Casimir inequalities for a spin-(2, ½, 2, ½) Heisenberg strip with four sites, one triangle and one pendant spin per cell

Each cell n ∈ ℤ has spins aₙ, bₙ, cₙ and dₙ of lengths 2, ½, 2 and ½ (ħ = 1), and

H = Σₙ [aₙ·bₙ + bₙ·cₙ + aₙ·cₙ + bₙ·dₙ + cₙ·aₙ₊₁].

Bound the ground-state energy per cell, e, in exact rationals by adding angular momenta.

Bounds and percentage ranges are rounded outwards (lower ends down, upper ends up), but a fraction's decimal after ≈ is rounded to the nearest. The gap and percentages come from the printed bounds.

Averaged over n, let x = ⟨aₙ·bₙ + bₙ·cₙ⟩/2, y = ⟨aₙ·cₙ⟩, z = ⟨bₙ·dₙ⟩ and u = ⟨cₙ·aₙ₊₁⟩, so that e = 2x + y + z + u. A block here is two groups of spins, with one coupling inside each and one between them. The pairs in a group of total length A add up to [A(A + 1) − Σs(s + 1)]/2, and groups of lengths A ≥ B have a scalar product in [−B(A + 1), AB]. A block's lowest level, averaged over its images under the lattice's symmetries, is a linear inequality on the means, and a linear program combines these.

Single bonds give x ≥ −3/2, y ≥ −6, z ≥ −3/4 and u ≥ −6, so e ≥ −3 − 6 − 3/4 − 6 = −63/4 = −15.75.

Blocks of three spins:
- With a₁ + c₁ of length 0, 1, 2, 3 or 4, 4 b₁·(a₁ + c₁) + a₁·c₁ is at least −6, −9, −9, −8 or −6, so 8x + y ≥ −9 (the last optimum had −18).
- c₁·(a₁ + a₂) ≥ −2×(4 + 1), so y + u ≥ −10 (was −12).
Then e = (1/4)(8x + y) + (3/4)(y + u) + z + (1/4)u ≥ −9/4 − 15/2 − 3/4 − 3/2 = −12. An optimal point is x = −5/8, y = −4, z = −3/4, u = −6. Such blocks of four, five or six gain nothing in x, y, z and u alone.

Bring in the uncoupled p = ⟨bₙ·aₙ₊₁ + cₙ·bₙ₊₁⟩/2 and q = ⟨aₙ·aₙ₊₁ + cₙ·cₙ₊₁⟩/2, which must cancel in the end:
- With a₁ + b₁ + a₂ of length ½, 3/2, 5/2, 7/2 or 9/2, 9 c₁·(a₁ + b₁ + a₂) + 4 (a₁·b₁ + a₁·a₂ + b₁·a₂) is at least −75/2, −117/2, −71, −75 or −75, so 13x + 9y + 9u + 4p + 4q ≥ −75.
- Of the 10 choices of length for a₁ + a₂ and b₁ + c₁, 8 (a₁ + a₂)·(b₁ + c₁) + 3 a₁·a₂ + 16 b₁·c₁ is least at (3, 3/2), (4, 3/2) and (4, 5/2), the first giving −48 + 0 − 24 = −72, so 24x + 8y + 8u + 8p + 3q ≥ −72.
- With c₁ + a₂ of length 0, 1, 2, 3 or 4, −2 b₁·(c₁ + a₂) + c₁·a₂ is at least −6, −6, −5, −3 or 0, so −2x + u − 2p ≥ −6.
- With a₁ + b₁ of length 3/2 or 5/2, −5 a₂·(a₁ + b₁) + 4 a₁·b₁ is at least −15 − 6 = −21 or −25 + 4 = −21, so 4x − 5p − 5q ≥ −21.
Then e = (1/45)(8x + y) + (68/675)(13x + 9y + 9u + 4p + 4q) + (2/225)(24x + 8y + 8u + 8p + 3q) + (1/45)(−2x + u − 2p) + (58/675)(4x − 5p − 5q) + z ≥ −1/5 − 68/9 − 16/25 − 2/15 − 406/225 − 3/4 = −133/12 ≈ −11.0833. An optimal point is x = −2/3, y = −11/3, z = −3/4, u = −16/3, p = 1, q = 8/3.

All two-group blocks of up to six among seven consecutive spins (ordered a₁, b₁, c₁, d₁, a₂, …), with 17 unknowns, give e ≥ −3135/284 ≈ −11.0387 from 8 inequalities, a separate certificate that is not printed. The uncoupled p and q were picked with hindsight, by trying subsets of the means in this program's certificate.

From above, take products of blocks in which two groups at full length are coupled to their least total spin. The projection theorem gives the moments, and a bond between blocks has their product. Periods of 1 and 2 cells were searched.
- Single spins, repeated every cell: point a₁, d₁ up and b₁, c₁ down. Then x = (−1 + 1)/2 = 0, y = −4, z = −1/4 and u = −4, so e ≤ −33/4 = −8.25.
- Pairs, repeated every cell: couple b₁ with d₁ to a singlet, so that ⟨b₁·d₁⟩ = −3/4; point a₁ up and c₁ down. Then x = 0, y = −4, z = −3/4 and u = −4, so e ≤ −35/4 = −8.75.
- Up to five spins, repeated every two cells: couple b₁ with d₁ to a singlet, so that ⟨b₁·d₁⟩ = −3/4; likewise b₂ with d₂; couple c₁ + c₂ (spin 4) with a₂ to total spin 2, pointing down, so that, for example, ⟨c₁·a₂⟩ = −5, ⟨cᶻ₁⟩ = −5/3 and ⟨aᶻ₂⟩ = 4/3; point a₁ up. Then x = 0, y = (−10/3 − 5)/2 = −25/6, z = −3/4 and u = (−5 − 10/3)/2 = −25/6, so e ≤ −109/12 ≈ −9.0833.

Numerically, locally translation-invariant density matrices on 7 spins certify e ≥ −10.849 (3 s for the best cluster tried), and a matrix-product state of bond dimension 32 certifies e ≤ −10.424 (2 s). The gap between the rational bounds −3135/284 (from all two-group blocks) and −109/12 is 1.96, about 19% of |e| ≈ 10.424. By the numerical bounds, the rational lower bound's own error is 9 to 32% of that gap.

The matrix-product state has x = −0.172, y = −4.580, z = −0.705, u = −4.795, p = 0.158 and q = 3.369 (uncertified). Its excess over −133/12, which includes its own error, is the sum of each inequality's slack times its multiplier:

inequality | slack | multiplier | product
8x + y ≥ −9 | 3.044 | 1/45 | 0.068
13x + 9y + 9u + 4p + 4q ≥ −75 | 2.497 | 68/675 | 0.252
24x + 8y + 8u + 8p + 3q ≥ −72 | 4.243 | 2/225 | 0.038
−2x + u − 2p ≥ −6 | 1.233 | 1/45 | 0.027
4x − 5p − 5q ≥ −21 | 2.677 | 58/675 | 0.230
z ≥ −3/4 | 0.045 | 1 | 0.045

These products, from the rounded means, add up to 0.660.

With coupling J on the u bonds, e = 2x + y + z + Ju. Keep to coupled pairs. Other blocks then matter too:
- (a₁ + b₁ + c₁)² ≥ 3/4 (spin ½ or more) puts its three pairs' sum at or above (3/4 − 2×6 − 3/4)/2, so 2x + y ≥ −6.

J | optimal x, y, z, u | e ≥
0 to 3/4 | −1/2, −5, −3/4, −5 | −27/4 − 5J
3/4 to 4 | −5/8, −4, −3/4, −6 | −6 − 6J